Rydberg blockade on a 10-site patch of the square lattice, at detuning Δ = 1

10 atoms sit on a square grid of spacing 1 (dots are empty):
  .  1  2  3  .
  4  5  6  7  8
  .  9  . 10  .
A radius of 1.2 blockades 11 pairs: 1–2, 1–5, 2–3, 2–6, 3–7, 4–5, 5–6, 5–9, 6–7, 7–8, 7–10. No such pair may be doubly excited. In units of half the Rabi frequency, H = −Σ σˣᵢ − Δk on the allowed configurations, where k counts excited atoms and Δ = 1. Bound the lowest energy E₀.

Bounds, including those on Hψ/ψ, ⟨k⟩ and the cliques' levels, are rounded outwards (lower ones down, upper ones up). Widths come from the printed bounds.

Keeping the blockade only inside the cliques {1,2}, {3}, {4,5}, {6}, {7,8}, {9}, {10} enlarges the space, which can only lower the energy. Each clique is then a superatom whose drive grows as √size, with lowest level −(1 + √(1 + 4×2))/2 = −2 and −(1 + √(1 + 4×1))/2 > −1.619, so E₀ ≥ −3×2 − 4×1.619 = −12.476.

Off-diagonal elements are ≤ 0, so E₀ ≥ min Hψ/ψ for any ψ > 0 (Barta). The N(k) configurations with k excitations leave at most F(k) atoms free to be excited. Take ψ = 1.25ᵏ. Then Hψ/ψ (last column) is lowest for an excited set that leaves the most free:
k | N | such a set | its free atoms | F | −k/1.25 − k − 1.25F ≥
0 | 1 | {} | {1…10} | 10 | −12.5
1 | 10 | {4} | {1,2,3,6…10} | 8 | −11.8
2 | 34 | {4,9} | {1,2,3,6,7,8,10} | 7 | −12.35
3 | 52 | {1,4,9} | {3,6,7,8,10} | 5 | −11.65
4 | 43 | {4,8,9,10} | {1,2,3,6} | 4 | −12.2
5 | 22 | {1,3,4,6,8} | {9,10} | 2 | −11.5
6 | 7 | {1,3,4,6,8,9} | {10} | 1 | −12.05
7 | 1 | {1,3,4,6,8,9,10} | {} | 0 | −12.6
So this ψ gives E₀ ≥ −12.60. From above, ψ = 1.8ᵏ weights the rows by N×3.24ᵏ ≈ 1, 32.4, 357, 1769, 4739, 7855, 8098, 3748. The unrounded weights give ⟨k⟩ ≥ 5.2298, so E₀ ≤ −(1 + 2/1.8)⟨k⟩ ≤ −11.04.

Now let ψ be any function of k. Barta gives E₀ ≥ −11.9 if every ratio r(k) = ψ(k+1)/ψ(k) has F(k)r(k) ≤ 11.9 − k − k/r(k−1). Rounding each down:
  r(0) = 11.9/10 → 1.19
  r(1) = (11.9 − 1 − 1/1.19)/8 → 1.257
  r(2) = (11.9 − 2 − 2/1.257)/7 → 1.186
  r(3) = (11.9 − 3 − 3/1.186)/5 → 1.274
  r(4) = (11.9 − 4 − 4/1.274)/4 → 1.19
  r(5) = (11.9 − 5 − 5/1.19)/2 → 1.349
  r(6) = (11.9 − 6 − 6/1.349)/1 → 1.452
and finally 11.9 − 7 − 7/1.452 ≈ 0.079 ≥ 0. This is a tridiagonal eigenproblem with squared off-diagonals (k+1)F(k) = 10, 16, 21, 20, 20, 12, 7. Rayleigh's upper bound replaces F(k) by its mean (k+1)N(k+1)/N(k), giving 10, 2²×34/10 ≈ 13.6, 3²×52/34 ≈ 13.8, 4²×43/52 ≈ 13.2, 5²×22/43 ≈ 12.8, 6²×7/22 ≈ 11.5, 7²×1/7 ≈ 7.00.

Or each excited atom brings its own factor:
atoms | neighbours | factor | true occupation ≈
4, 8, 9, 10 | 4: {5} | 1.51 | 0.72
1, 3 | 1: {2,5} | 1.51 | 0.72
2 | 2: {1,3,6} | 0.35 | 0.002
6 | 6: {2,5,7} | 1.51 | 0.72
5, 7 | 5: {1,4,6,9} | 0.35 | 0.0002
Of the 170 configurations, none is worse than the first of these three:
  {1,3,4,6,8,9,10} excited, none free: −7 − 7/1.51 ≥ −11.636
  none excited, all free: −7×1.51 − 3×0.35 ≥ −11.620
  {4,9} excited, {1,2,3,6,7,8,10} free: −2 − 2/1.51 − 5×1.51 − 2×0.35 ≥ −11.575
So E₀ ≥ −11.636, against −12.60 with one factor.

Barta's and Rayleigh's bounds, each optimized separately, with parameters counted after symmetry and widths relative to the 4.3344 that driving provably gains below −7:
  ψ(k), from the two tridiagonal eigenvalues (7 parameters): [−11.8951, −11.0484], 20%
  a factor per excited atom (5 parameters): [−11.6289, −11.3341], 6.8%
  × a function of k (11 parameters): [−11.4372, −11.3342], 2.4%
  × a factor per free atom (15 parameters): [−11.3457, −11.3344], 0.26%
  × pair factors at distance 2 in the blockade graph (21 parameters): [−11.3375, −11.3344], 0.072%
  eigenvector (all 170 configurations): [−11.3345, −11.3344]

Eigenvectors also give E₀ ≥ −10.1165 at Δ = 0.75 and −12.6342 at 1.25. By concavity in Δ, the ground state's ⟨k⟩ lies between 4(11.3344 − 10.1165) = 4.8716 and 4(12.6342 − 11.3344) = 5.1992.